Choosing N-representability conditions beyond P, Q and G: 10 electrons in 8 orbitals of the molecule C=NON(C)C with its O–N4 bond stretched to 1.65 Å

The molecule C₃H₈N₂O (SMILES C=NON(C)C, with its heavy atoms numbered from the left), with its O–N4 bond stretched from 1.40 to 1.65 Å. Bond lengths in Å: C1–N2 1.25; N2–O 1.40. We keep 10 electrons in 8 atom-centred combinations of RHF/6-31G orbitals, and freeze the other 38. They are 1 = sp(O→N4), 2 = sp(N4→O), 3 = sp(N2→O), 4 = sp(O→N2), 5 = sp(O), 6 = p(O), 7 = p(C1), 8 = p(N2).

H = Σ h_pq E_pq + ½ Σ (pq|rs)(E_pq E_rs − δ_qr E_ps), where E_pq = a_p†a_q + b_p†b_q, and a and b annihilate up and down electrons. Our bounds are for this finite model, defined by these rounded integrals, with h_pq = h_qp, (pq|rs) = (qp|rs) = (rs|pq) and all others zero. Repulsion integrals under 6 were replaced by their mean field. All energies are in millihartree.
h11 = −5722, h22 = −3180, h33 = −4385, h44 = −6002, h55 = −5869, h66 = −5548, h77 = −2578, h88 = −3807, h12 = −228, h13 = −101, h14 = −137, h15 = −260, h23 = −24, h24 = −62, h25 = −142, h34 = −424, h35 = −176, h45 = −337, h67 = 5, h68 = −57, h78 = −130
(11|11) = 903, (11|22) = 425, (11|33) = 407, (11|44) = 788, (11|55) = 713, (11|66) = 740, (11|77) = 213, (11|88) = 333, (22|22) = 802, (22|33) = 244, (22|44) = 340, (22|55) = 326, (22|66) = 345, (22|77) = 148, (22|88) = 219, (33|33) = 896, (33|44) = 514, (33|55) = 375, (33|66) = 408, (33|77) = 340, (33|88) = 715, (44|44) = 979, (44|55) = 755, (44|66) = 773, (44|77) = 242, (44|88) = 396, (55|55) = 893, (55|66) = 749, (55|77) = 219, (55|88) = 311, (66|66) = 796, (66|77) = 220, (66|88) = 338, (77|77) = 610, (77|88) = 352, (88|88) = 750
(12|12) = 10, (14|14) = 70, (15|15) = 83, (16|16) = 60, (34|34) = 13, (35|35) = 7, (38|38) = 62, (45|45) = 92, (46|46) = 61, (56|56) = 126
(11|13) = 14, (11|14) = 33, (11|15) = 79, (11|24) = 7, (11|34) = −10, (11|35) = 17, (11|68) = −8, (22|12) = −6, (22|13) = 11, (22|14) = 6, (22|15) = 49, (22|25) = −25, (22|35) = 7, (22|45) = −21, (33|13) = −13, (33|14) = 26, (33|15) = −9, (33|23) = −6, (33|24) = 9, (33|25) = 6, (33|34) = 15, (33|35) = −43, (33|45) = 61, (33|78) = −21, (44|12) = −14, (44|13) = 7, (44|14) = 28, (44|24) = 15, (44|25) = 12, (44|35) = 10, (44|45) = 76, (55|12) = −14, (55|13) = 8, (55|14) = −52, (55|15) = −28, (55|24) = 12, (55|25) = 16, (55|34) = −17, (55|35) = 30, (55|45) = −30, (55|68) = −11, (66|12) = −8, (66|13) = 9, (66|14) = 8, (66|15) = 29, (66|24) = 10, (66|25) = 9, (66|34) = −7, (66|35) = 17, (66|45) = 24, (66|68) = −8, (77|13) = −9, (77|15) = −14, (77|35) = −8, (77|45) = 20, (77|78) = −9, (88|13) = −11, (88|14) = 17, (88|15) = −7, (88|24) = 6, (88|35) = −35, (88|45) = 42, (88|68) = −7, (88|78) = −16
(12|15) = 6, (13|15) = 6, (14|15) = 14, (14|34) = 6, (14|35) = −6, (14|45) = 15, (15|25) = −7, (15|45) = −41, (16|46) = 18, (16|56) = 41, (34|45) = 13, (35|45) = −12, (36|38) = 6, (36|56) = 8, (38|46) = 13, (38|56) = 11, (38|58) = −6, (46|56) = 39

How cheaply can we bound the energy E of the lowest singlet to within 0.7? The variational 2-RDM (two-electron reduced density matrix) lower bound, or bootstrap, is a semidefinite program. Its unknowns are the one- and two-body moments (expectation values), and it minimizes ⟨H⟩ under conditions that the true state meets. The moments that it finds, the minimizer, need not be those of any state. They can be taken real, and averaged over spin rotations and the changes of orbitals' signs that leave H unchanged. We start with the sum rules ⟨N⟩ = 10, ⟨E_pq N⟩ = 10⟨E_pq⟩ and ⟨S²⟩ = 0, and with ⟨O†O⟩ ≥ 0 for every O that removes two electrons (the P condition), adds two (Q) or moves one (G). At each step we try further conditions, going on to larger ones, up to a limit, if none gains much. We shortlist them by their results, and from that list keep the cheapest that meets the target, or else the cheapest that gains at least nine tenths as much as the best.

For orbital 1, say, α1 = a1†a1, β1 = b1†b1, α1′ = 1 − α1, n1 = E11, m1 = 2 − n1, q1 = n1 − 1, S1 is its spin, and s1 projects on single occupation. A configuration lists the number of electrons in each orbital. The upper bound comes from a trial state, here the lowest singlet eigenvector, at −29139.80. Its main configurations, with their weights rounded down, are 11112211 24.2%, 20112211 12.3%, 11022211 10.2%, 11202211 5.4%, 11112202 5.3%, 20022211 4.0%. Numbers are computed in floating point unless they are called proved. Proved bounds are rounded outwards. Unproved energies and gains can be off by 1 in their last digit, as we round them so that they add up. Working uses the printed numbers, an expectation value given without working uses the unrounded moments, and a 0 may be a small number rounded.

Step 1. P, Q and G give −29148.26, which leaves a gap of 8.46. We show a few of the moments, rounded, in units of 10⁻⁴. We mostly pick ones that differ a lot from the trial state's, or that a test below depends on.
moment | meaning | trial state | minimizer
q7 | excess electrons in p(C1) | −161 | −125
s7 | p(C1) singly occupied | 7168 | 7222
S3·S8 | spin correlation of sp(N2→O) and p(N2) | 184 | 346
S4·S7 | spin correlation of sp(O→N2) and p(C1) | 169 | 309
E35 | an electron from sp(O) to sp(N2→O) | −58 | −38
E86 | an electron from p(O) to p(N2) | 2485 | 2575
E43q8 | an electron from sp(N2→O) to sp(O→N2), times excess electrons in p(N2) | 812 | 885
Against the trial state, the minimizer changes the terms of H that move no electrons by −11.6. Among the others, it saves most on moving an electron from p(O) to p(N2) (−1.9), then an electron from sp(O) to sp(N2→O) (−1.0), then an electron from sp(O) to sp(O→N2) (−0.9).

To find the numbered tests, we scan thousands of simple inequalities at the minimizer, and pick a few that it breaks, favouring short ones with a large estimated gain.

(1) X = q7 + q8, the electrons in p(C1) and p(N2) less 2, takes integer values, so X² ≥ X.
⟨X⟩ = ⟨q7 + q8⟩ = −125 + 919 = 794
⟨X²⟩ = ⟨2 − s7 − s8 + 2 q7q8⟩ = 20000 − 7222 − 6853 + 2(−2577) = 771
⟨½X(X − 1)⟩ = ½(771) − ½(794) = −11.5, which is impossible. The trial state gives 6.

Erdahl's T1 condition is ⟨O†O + OO†⟩ ≥ 0 for any sum O of products of three annihilators. The three-body terms cancel.
(2) This tests the amplitude for moving an electron from sp(N2→O) to sp(O→N2) with the T1 operators u = b3a7a8, v = b4a7a8 and w = a3a7b8, writing (u,v) for ⟨u†v + vu†⟩.
(u,u) = ⟨β3α7α8 + β3′α7′α8′⟩ = ⟨¼ + ¼ q3q7 + ¼ q3q8 + ¼ q7q8 − ⅓ S3·S7 − ⅓ S3·S8 + ⅓ S7·S8⟩ = 111
(v,v) = ⟨β4α7α8 + β4′α7′α8′⟩ = ⟨¼ + ¼ q4q7 + ¼ q4q8 + ¼ q7q8 − ⅓ S4·S7 − ⅓ S4·S8 + ⅓ S7·S8⟩ = 288
(w,w) = ⟨α3α7β8 + α3′α7′β8′⟩ = ⟨¼ + ¼ q3q7 + ¼ q3q8 + ¼ q7q8 + ⅓ S3·S7 − ⅓ S3·S8 − ⅓ S7·S8⟩ = 3203
(u,v) = ⟨−b4†b3 + b4†b3α7 + b4†b3α8⟩ = ⟨⅙ E43 + ⅓ E43q7 + ⅓ E43q8 + ⅙ E73E47 + ⅙ E83E48⟩ = 200
(u,w) = ⟨−a3†b8†b3a8⟩ = ⟨⅔ S3·S8⟩ = 231
(v,w) = ⟨−a8†b4†b8a3⟩ = ⟨−⅙ E43 − ⅙ E43q8 − ⅓ E83E48⟩ = 24
For O = 13u − 8v − w, (O,O) = 169(111) + 64(288) + 3203 − 208(200) − 26(231) + 16(24) = −6828, which is impossible. The trial state gives 3473. Mixing in 6828/10301 ≈ 66% of the trial state would repair it, so alone it can close at most that much of the gap.

T2 is like T1, but for products of a creator followed by two annihilators. T2′ extends T2 by letting each of its two squares add its own single annihilators, on any of the same orbitals, to O. Braces limit O to some orbitals. Three sets in braces give the orbitals for each of O's three factors. Doublet or quartet limits O to that spin. We can ask that a few orbitals have a positive reduced density matrix, with only the electron numbers and spins that the other orbitals can complete. Its higher moments are new unknowns, shared with any other condition on those orbitals.
A condition's cost is its number of Lagrange multipliers: one for an equation or inequality, and r(r + 1)/2 for each spin block with r rows, which makes 6304 for P, Q and G. Its least eigenvalue is that of its matrix at the current minimizer, in the moments' units, with a row for each distinct product of operators. Its gain is the rise in the bound when we add it and solve again. A density matrix has a row for each allowed state. Higher moments are chosen to make the least eigenvalue as large as possible, even where kept conditions share them.
To search for good orbitals for a type of condition, we estimate the gains of many choices, solve with up to three of the most promising, and list the best. Other candidates may just take the orbitals of a numbered test. In all we solve with 12 conditions, and list 8.
condition | cost | least eigenvalue | gain
(2) alone | 1 | – | 0.28
(2) with any coefficients | 6 | −30 | 0.29
density matrix of {7,8} | 15 | −2.6 | 0.07
(1) for every choice of orbitals | 28 | – | 0.05
density matrix of {1,2,4} | 105 | −2.6 | 0.70
quartet T2 on {1,2,3,4} | 300 | −39 | 0.95
T2 on {1,2,3,4,5,6}†{8}{6,7} | 378 | −51 | 0.74
T2′ on {3,4}†{6,7,8}{6,7,8} | 427 | −54 | 1.04
We keep quartet T2 on {1,2,3,4}, and the gap falls to 7.51.

Step 2.
moment | meaning | trial state | minimizer
S3·S7 | spin correlation of sp(N2→O) and p(C1) | −187 | −332
S3·S8 | spin correlation of sp(N2→O) and p(N2) | 184 | 347
E86 | an electron from p(O) to p(N2) | 2485 | 2581
E43q8 | an electron from sp(N2→O) to sp(O→N2), times excess electrons in p(N2) | 812 | 872
E87m7 | an electron from p(C1) to p(N2), times holes in p(C1) | 4435 | 4364

(3) This tests the amplitude for moving an electron from sp(N2→O) to sp(O→N2) with the T2 operators u = b3†a7a8, v = b4†a7a8 and w = b3†a6a7.
(u,u) = ⟨β3′α7α8 + β3α7′α8′⟩ = ⟨¼ − ¼ q3q7 − ¼ q3q8 + ¼ q7q8 + ⅓ S3·S7 + ⅓ S3·S8 + ⅓ S7·S8⟩ = 286
(v,v) = ⟨β4′α7α8 + β4α7′α8′⟩ = ⟨¼ − ¼ q4q7 − ¼ q4q8 + ¼ q7q8 + ⅓ S4·S7 + ⅓ S4·S8 + ⅓ S7·S8⟩ = 113
(w,w) = ⟨β3′α6α7 + β3α6′α7′⟩ = ⟨¼ − ¼ q3 + ¼ q7 + ¼ q3m6 − ¼ q3q7 − ¼ m6q7 + ⅓ S3·S6 + ⅓ S3·S7 + ⅓ S6·S7⟩ = 2310
(u,v) = ⟨b4†b3 − b4†b3α7 − b4†b3α8⟩ = ⟨−⅙ E43 − ⅓ E43q7 − ⅓ E43q8 − ⅙ E73E47 − ⅙ E83E48⟩ = −190
(u,w) = ⟨a8†a6β3 − a8†a6α7⟩ = ⟨⅙ E86 + ⅓ E86q3 − ⅙ E86q7 + ⅙ E36E83 + ⅙ E76E87⟩ = −804
(v,w) = ⟨a8†b3†b4a6⟩ = ⟨⅓ E34E86 + ⅙ E84E36⟩ = 450
For O = 6u + 5v + w, (O,O) = 36(286) + 25(113) + 2310 + 60(−190) + 12(−804) + 10(450) = −1117, which is impossible. The trial state gives 260.

(4) This tests the amplitude for moving an electron from p(C1) to p(N2) with the T1 operators u = a7b7a8, v = a7a8b8 and w = a6a7b7.
(u,u) = ⟨α7β7α8 + α7′β7′α8′⟩ = ⟨½ − ½ s7 + ½ q7q8⟩ = 100
(v,v) = ⟨α7α8β8 + α7′α8′β8′⟩ = ⟨½ − ½ s8 + ½ q7q8⟩ = 286
(w,w) = ⟨α6α7β7 + α6′α7′β7′⟩ = ⟨½ + ½ q7 − ½ s7 − ½ m6q7⟩ = 1221
(u,v) = ⟨b8†b7 − b8†b7α7 − b8†b7α8⟩ = ⟨−½ E87n8 + ½ E87m7⟩ = −181
(u,w) = ⟨−a8†a6 + a8†a6α7 + a8†a6β7⟩ = ⟨½ E86q7⟩ = 346
(v,w) = ⟨−a8†b8†b7a6⟩ = ⟨−½ E86E87⟩ = −542
For O = 11u + 5v − w, (O,O) = 121(100) + 25(286) + 1221 + 110(−181) − 22(346) − 10(−542) = −1631, which is impossible. The trial state gives 405.

Three-positivity is ⟨O†O⟩ ≥ 0 for every O with terms of degree one and three, with the three-body moments as new unknowns.
We solve with 17 conditions, and list 11.
condition | cost | least eigenvalue | gain
(4) with any coefficients | 6 | −11 | 0.12
T2 on {3,4}†{7}{6,8} | 46 | −44 | 0.59
density matrix of {6,7,8} | 105 | −2.7 | 0.43
T2′ on {3,4}†{6,7,8}{6,7,8} | 427 | −53 | 0.90
density matrix of {3,4,7,8} | 902 | −1.4 | 1.24
T2′ on {2,3,4,5}†{6,7}{7,8} | 981 | −58 | 1.09
three-positivity on {6,7,8} | 1094 | −24 | 0.40
T2 on {2,3,4,7}†{6,7}{3,7,8} | 1200 | −54 | 1.06
quartet T2 on {1,3,4,7,8} | 1275 | −38 | 0.83
T1 on {1,3,4,6,7,8} | 2695 | −57 | 1.72
T2′ on {1,3,4,5,7,8}†{7,8}{4,6,8} | 3705 | −59 | 1.39
We keep T1 on {1,3,4,6,7,8}, and the gap falls to 5.79.

Step 3.
moment | meaning | trial state | minimizer
S1·S7 | spin correlation of sp(O→N4) and p(C1) | −9 | −152
S2·S7 | spin correlation of sp(N4→O) and p(C1) | 11 | 136
S2·S8 | spin correlation of sp(N4→O) and p(N2) | 6 | −98
E35 | an electron from sp(O) to sp(N2→O) | −58 | −39
E86 | an electron from p(O) to p(N2) | 2485 | 2560

We solve with 10 conditions, and list 7.
condition | cost | least eigenvalue | gain
density matrix of {1,2,3,4} | 902 | −0.50 | 0.80
quartet T2 on {1,2,3,4,8}†{1,3,4}{2,3,4,5} | 1035 | −11 | 0.26
density matrices of {1,2,3,4} and {2,3,4,5} | 1804 | −0.53 | 1.37
T2′ on {1,3,4,5,7,8}†{7,8}{4,6,8} | 3705 | −18 | 0.18
T2′ on {1,2,3,4,5}†{1,2,3}{1,2,3,4} | 4120 | −26 | 1.02
T1 on {1,2,3,4,5,6,8} | 6958 | −22 | 1.00
quartet T2 on {1,2,3,4,6,8}†{2,3,4,6,7,8}{3,4,5,6,7,8} | 8001 | −16 | 0.92
The last addition has cut the gain of T2′ on {1,3,4,5,7,8}†{7,8}{4,6,8} from 1.39 to 0.18. We keep the density matrices of {1,2,3,4} and {2,3,4,5}, and the gap falls to 4.42.

Step 4.
moment | meaning | trial state | minimizer
S1·S7 | spin correlation of sp(O→N4) and p(C1) | −9 | −101
S2·S7 | spin correlation of sp(N4→O) and p(C1) | 11 | 94
S2·S8 | spin correlation of sp(N4→O) and p(N2) | 6 | −49
E35 | an electron from sp(O) to sp(N2→O) | −58 | −38
E86 | an electron from p(O) to p(N2) | 2485 | 2559
Against the trial state, the minimizer changes the terms of H that move no electrons by −4.7. Among the others, it saves most on moving an electron from p(O) to p(N2) (−1.7), then an electron from sp(O) to sp(N2→O) (−0.9), then an electron from sp(O) to sp(N4→O) (−0.8).

We solve with 12 conditions, and list 10.
condition | cost | least eigenvalue | gain
density matrices of {1,2,5}, {1,2,6}, {1,2,7} and {1,2,8} | 420 | −0.13 | 0.03
density matrix of {2,6,7,8} | 902 | −0.44 | 0.38
three-positivity on {1,2,5} | 1094 | 0.09 | 0.00
T2′ on {1,2,3,4,5}†{1,2,3}{1,2,3,4} | 4120 | −6.2 | 0.34
doublet T1 on {1,2,3,4,8}{1,2,3,4,7,8}{1,2,3,4,5,6,8} | 9180 | −15 | 0.37
all of T1 | 15792 | −28 | 1.16
T2′ on {1,2,6,7,8}†{1,2,6,7,8}{1,2,3,6,7,8} | 20428 | −90 | 0.35
three-positivity on {1,2,3,4,5} | 21330 | −11 | 0.94
T2′ on {3,4,5,6,7,8} | 30201 | −30 | 0.88
T2 on {1,2,3,4,5,6,7,8}†{1,7,8}{2,3,4,5,6,7,8} | 56800 | −81 | 1.38
We keep T2 on {1,2,3,4,5,6,7,8}†{1,7,8}{2,3,4,5,6,7,8}, and the gap falls to 3.04.

Step 5.
moment | meaning | trial state | minimizer
S1·S7 | spin correlation of sp(O→N4) and p(C1) | −9 | −41
S2·S3 | spin correlation of sp(N4→O) and sp(N2→O) | 93 | 128
S4·S8 | spin correlation of sp(O→N2) and p(N2) | −191 | −231
E25 | an electron from sp(O) to sp(N4→O) | −142 | −120
E86 | an electron from p(O) to p(N2) | 2485 | 2522

condition | cost | least eigenvalue | gain
quartet T2 on {1,2,3,4,5,7,8} | 10878 | −5.9 | 0.41
doublet T1 | 14196 | −8.5 | 0.55
T2 on {1,2,3,4,5,6}†{1,2,4}{1,2,3,4,5,6} | 15831 | −4.6 | 0.24
We keep doublet T1, and the gap falls to 2.49.

Step 6.
moment | meaning | trial state | minimizer
S1·S7 | spin correlation of sp(O→N4) and p(C1) | −9 | −46
S2·S7 | spin correlation of sp(N4→O) and p(C1) | 11 | 37
S2·S8 | spin correlation of sp(N4→O) and p(N2) | 6 | −17
E25 | an electron from sp(O) to sp(N4→O) | −142 | −122
E86 | an electron from p(O) to p(N2) | 2485 | 2518

condition | cost | least eigenvalue | gain
T2′ on {1,2,3,4,5}†{1,2,3,4}{1,2,3,4,5} | 9790 | −7.5 | 0.30
quartet T2 on {1,2,3,4,5,7,8} | 10878 | −4.3 | 0.26
T2 on {1,2,3,4,5,6,8}†{1,2,3,4,8}{1,2,3,4,5,6} | 57456 | −6.4 | 0.51
We keep T2 on {1,2,3,4,5,6,8}†{1,2,3,4,8}{1,2,3,4,5,6}, and the gap falls to 1.98.

In one more step we solve with 2 conditions, but the one that we would keep narrows the gap by only 8%. We stop without it.

These six additions cost 133251, and fall short of the target. Leaving out each addition in turn would lose 0.00, 0.00, 0.07, 0.62, 0.27 and 0.51. For comparison, P, Q and G would leave 4.06 with all of T1 at a cost of 15792, or 0.38 with all of T2′ at a cost of 164856.

For the conditions that we kept, the Lagrange multipliers write H as a constant plus terms with nonnegative expectation values (a sum-of-squares certificate, too long to print). Rounding them and the trial state, checking in exact arithmetic and rounding the result outwards proves −29141.78 ≤ E ≤ −29139.79.
Evaluating the certificate in the trial state shows where the remaining gap is, rounded so as to add up: 0.15 in Q, 0.64 in G, 0.12 in the density matrices of {1,2,3,4} and {2,3,4,5}, 0.31 in T2 on {1,2,3,4,5,6,7,8}†{1,7,8}{2,3,4,5,6,7,8}, 0.20 in doublet T1 and 0.56 in T2 on {1,2,3,4,5,6,8}†{1,2,3,4,8}{1,2,3,4,5,6}. The other conditions have under 0.01 each.